An infinite doubly bridged ribbon of SnTe₂, with a cell of 7.5 bohr and model ions

The chain runs along x with period a = 7.5 bohr, and each cell holds Sn at (0, 0, 0) and Te at ±(1/2, 3.6, 0), given as (x/a, y, z) with y and z in bohr. The atoms are clamped model ions, with Z = 4, r_c = 1.1 for Sn, and Z = 6, r_c = 1 for Te. They repel as point charges, and attract an electron by −Z[erf(2r/r_c + 2) + erf(2r/r_c − 2)]/2r. Electrons, N = 16 per cell, move in all of three-dimensional space with kinetic energy p²/2 and repulsion 1/r (atomic units). Bound the ground-state energy per cell, e, in the limit of long periodic supercells.

Bounds are rounded outwards (lower ones down, upper ones up). Gaps and percentages come from the printed numbers.

From below. Replace the repulsion by erf(r/s)/r with s = 1.8, which is smaller and has a positive Fourier transform. Its energy then lies above its tangent at any reference charge (Onsager). Neutralize each ion by Gaussian clouds ∝ exp(−r²/w²), with the charges Sn 4 (w = 2.5); Te 6 (w = 2). The electrons become independent, and a cloud of charge q adds q erf(r/√(w² + s²))/r to its ion's potential, which makes it short-ranged:

r | 0.5 | 1 | 2 | 3 | 5
Sn | 0.96 | −0.18 | −0.70 | −0.22 | −0.017
Te | 1.5 | −0.60 | −0.87 | −0.23 | −0.010

The constants per cell are −N/(s√π) = −5.015 for the electrons' self-energy, −14.392 for the clouds', and 0.880 from the leftover repulsions Σqq′ erfc(d/√(w² + w′² + s²))/d between sites at distance d. They come from these pairs, at unrounded d:

pair | d | number per cell | energy
Sn–Te | 5.198 | 4 | 0.837
Te–Te | 7.200 | 1 | 0.012
Sn–Sn | 7.500 | 1 | 0.016
Te–Te | 7.500 | 2 | 0.015
others | – | – | 0.0001

Neumann walls can only lower the levels, so cut space at a centred tube of cross-section 18 × 12. Outside it the potential exceeds −0.0072, so nothing there lies below the Fermi level, −0.176. Each screened ion's potential is negative from the walls on, so adding its mirror images lowers the potential inside and makes it periodic. Those bands are certified with 3236 cosine and plane waves, where a Schur complement for the others costs 0.0084, and on 19 k-points, where concavity in k costs 0.0039. With both allowances they sum to at least −5.256, and the occupied ones, with all but the farthest waves' part of that complement, are:

band | parity | near k = 0 | sampled range | electrons | energy
1 | even in y, even in z | −0.589 | −0.589 to −0.560 | 2 | −1.151
2 | odd in y, even in z | −0.554 | −0.554 to −0.536 | 2 | −1.092
3 | even in y, even in z | −0.345 | −0.409 to −0.345 | 2 | −0.746
4 | odd in y, even in z | −0.219 | −0.307 to −0.219 | 2 | −0.528
5 | even in y, even in z | −0.246 | −0.284 to −0.246 | 2 | −0.546
6 | even in y, odd in z | −0.224 | −0.224 to −0.192 | 2 | −0.419
7 | odd in y, even in z | −0.200 | −0.207 to −0.193 | 2 | −0.400
8 | odd in y, odd in z | −0.192 | −0.192 to −0.176 | 2 | −0.369
The energies total −5.251. Concavity, the farthest waves and rounding take off another 0.005.

From above. Take Bloch orbitals that vanish on the walls (2824 waves, periodic parts frozen around each of 7 k-points). Confining the electric field to the tube can only raise its energy (Thomson), which bounds the electrostatics by an Ewald sum over mirror images, whose cores only repel. The freezing damps exchange at separation r by no more than a factor 1 − (r/28)², and what lies beyond is negative and dropped.

trial state | kinetic | ions and Hartree ≤ | exchange ≤ | e ≤ | time
unpolarized | 6.049 | −21.766 | −4.126 | −19.84 | 6 s

The lower bound depends on the clouds as follows, each with its own s. The sums list the three constants in the order above, and gaps are relative to the trial state's exchange energy.

clouds | s | constants + bands | e ≥ | gap to −19.84, over 4.126 | time
points (w = 0) | 2.7 | −3.343 − 18.388 + 0.121 − 4.702 | −26.32 | 157% | 3 s
Sn 4 (w = 2.5); Te 6 (w = 2) | 1.8 | −5.015 − 14.392 + 0.880 − 5.256 | −23.79 | 96% | 3 s

At fixed clouds, s trades two losses, measured here in the best trial state: the dropped repulsion erfc(r/s)/r, mirror images included, and the energy of the density's fluctuations about its mean.

s | dropped repulsion | fluctuations | constants + bands | e ≥
0.81 | 0.369 | 7.34 | −11.144 − 16.296 + 0.493 − 1.290 | −28.24
1.3 | 0.956 | 3.51 | −6.944 − 15.446 + 0.638 − 2.701 | −24.46
1.8 | 1.83 | 1.97 | −5.015 − 14.392 + 0.880 − 5.256 | −23.79
2.2 | 2.68 | 1.34 | −4.103 − 13.504 + 1.155 − 7.719 | −24.18
2.7 | 3.91 | 0.891 | −3.343 − 12.418 + 1.611 − 11.063 | −25.22

The walls can also be moved in. The spreads are the electrons' uncertified rms y and z.

tube | potential outside ≥ | e ≥ (Neumann) | spread | e ≤ (Dirichlet) | spread
14 × 8 | −0.18 | −24.07 | 3.54, 1.47 | −19.45 | 3.39, 1.36
16 × 10 | −0.039 | −23.83 | 3.47, 1.45 | −19.77 | 3.45, 1.45
18 × 12 | −0.0072 | −23.79 | 3.45, 1.43 | −19.84 | 3.48, 1.49

So −23.79 ≤ e ≤ −19.84, a gap of 0.247 per electron. Per cell it is 96% of the trial exchange energy and 20% of the upper bound's size. Narrowing the tube to 14 × 8 costs 0.28 below and 0.39 above. At s = 1.8 the two losses make up 46.3% and 49.9% of the gap, and the band sum's allowances 0.3%, which leaves 3.5% for the rest.